12 repelling beads joined by 18 springs

Classical beads a to l move in three dimensions. Each of the springs ab, ak, al, bc, bf, bi, cd, de, dj, dl, ef, ek, fg, gh, gl, hi, hj, hk has the energy r²/2, and each of the 66 pairs of beads adds 1/r², r being their distance. Springs can cross. Enclose the lowest energy E₀.

Bounds are rounded outwards (lower ones down, upper ones up), the best c down, and energies in other dimensions up. Unless stated otherwise, gaps come from the printed bounds.

For any w > 0, 1/r² ≥ m(w) − wr²/2 with m = √(2w), and equality at w = 2/r⁴. Giving each pair a weight w leaves Σ m(w) plus a quadratic form in the positions, with the matrix Ω = L − L(w), where L is the springs' graph Laplacian and L(w) that of the weights. So Ω ⪰ 0 proves E₀ ≥ Σ m(w).

Equal weights. The degrees are 3, 4, 2, 4, 3, 3, 3, 4, 2, 2, 3, 3, and det(λ − L) = λ(λ − 2)²(λ − 3)²(λ − 5)(λ² − 7λ + 8)³. Its lowest nonzero root, 1.4384, must cover the eigenvalue 12w of L(w), so w = 0.1198 (rounded down) and E₀ ≥ 32.30.

Paths. There are 18, 39, 9 pairs at graph distances D = 1, 2, 3. Try w = c/D⁴. By Cauchy–Schwarz a pair's r² is at most D times the sum of r² along a shortest path, so it loads each spring there by c/D³, shared equally among such paths. The loads, divided by c, are
ab bf de dl gh hk: 1 + 5/8 + 1/27 = 1.662
bc bi cd dj hi hj: 1 + 4/8 + (5/2)/27 = 1.5926
ak al ef ek fg gl: 1 + 4/8 + 1/27 = 1.537
Loads up to 1 keep Ω ⪰ 0, so c ≈ 0.6017. The unrounded c gives m ≈ 1.0970, 0.2742, 0.1219 and E₀ ≥ 31.53. Testing Ω directly allows c = 0.7393, for 34.95.

Free weights. E is convex in the Gram matrix of the beads, so its minimum in 11 dimensions is easy to find, and its unrounded distances give the best w, here rounded down.
pairs | D | r | w | m | r in 3D
ab bf de dl gh hk | 1 | 1.472 | 0.425 | 0.9220 | 1.15–1.98
ak al ef ek fg gl | 1 | 1.415 | 0.498 | 0.9980 | 1.21–1.62
bc bi cd dj hi hj | 1 | 1.442 | 0.462 | 0.9612 | 1.35–1.41
ac ai ce cf cl ej fi gi gj ik jk jl | 2 | 2.200 | 0.0854 | 0.4133 | 1.83–3.03
ad ah be bg bk bl df dg dk eh fh hl | 2 | 2.054 | 0.112 | 0.4733 | 1.36–2.43
ae ag eg fk fl kl | 2 | 1.991 | 0.127 | 0.5040 | 1.33–2.50
af el gk | 2 | 1.980 | 0.13 | 0.5099 | 1.38–2.23
bd bh dh | 2 | 2.027 | 0.118 | 0.4858 | 1.52–1.79
ci cj ij | 2 | 2.426 | 0.0577 | 0.3397 | 2.04–2.29
aj cg ck ei fj il | 3 | 2.700 | 0.0376 | 0.2742 | 2.54–3.37
bj ch di | 3 | 2.645 | 0.0408 | 0.2857 | 2.26–2.62
Ω has the diagonal 0.763, 1.501, 0.503, 1.501, 0.763, 0.763, 0.763, 1.501, 0.503, 0.503, 0.763, 0.763, and exact elimination finds only the positive pivots 0.763, 1.07, 0.283, 0.697, 0.413, 0.117, 0.02, 0.04, 0.004, 0.003, 0.003. So E₀ ≥ 37.45. Weights of 14 digits (0.01 s) give 37.49, and with the best of 150 descents in 3D,
37.49 ≤ E₀ ≤ 40.35.

Relative to the upper bound, the gap is 20% with equal weights, 22% with paths, 13% with the best c and 7.1% with free weights. The relaxed optimum spans 5 dimensions (numerically), with Σx² = 6.02, 6.02, 5.12, 2.94, 2.94 along its principal axes. The trial has Σx² = 9.61, 7.68, 7.26. Of the gap, from unrounded values, 9.5% is the quadratic form Ω, and the tangents lose 90.5%, led by the rows of ab (21.3%), ad (18.2%) and ac (15.2%). The best energies found in 1D (82.12) and in 2D (46.26) obey the same bound.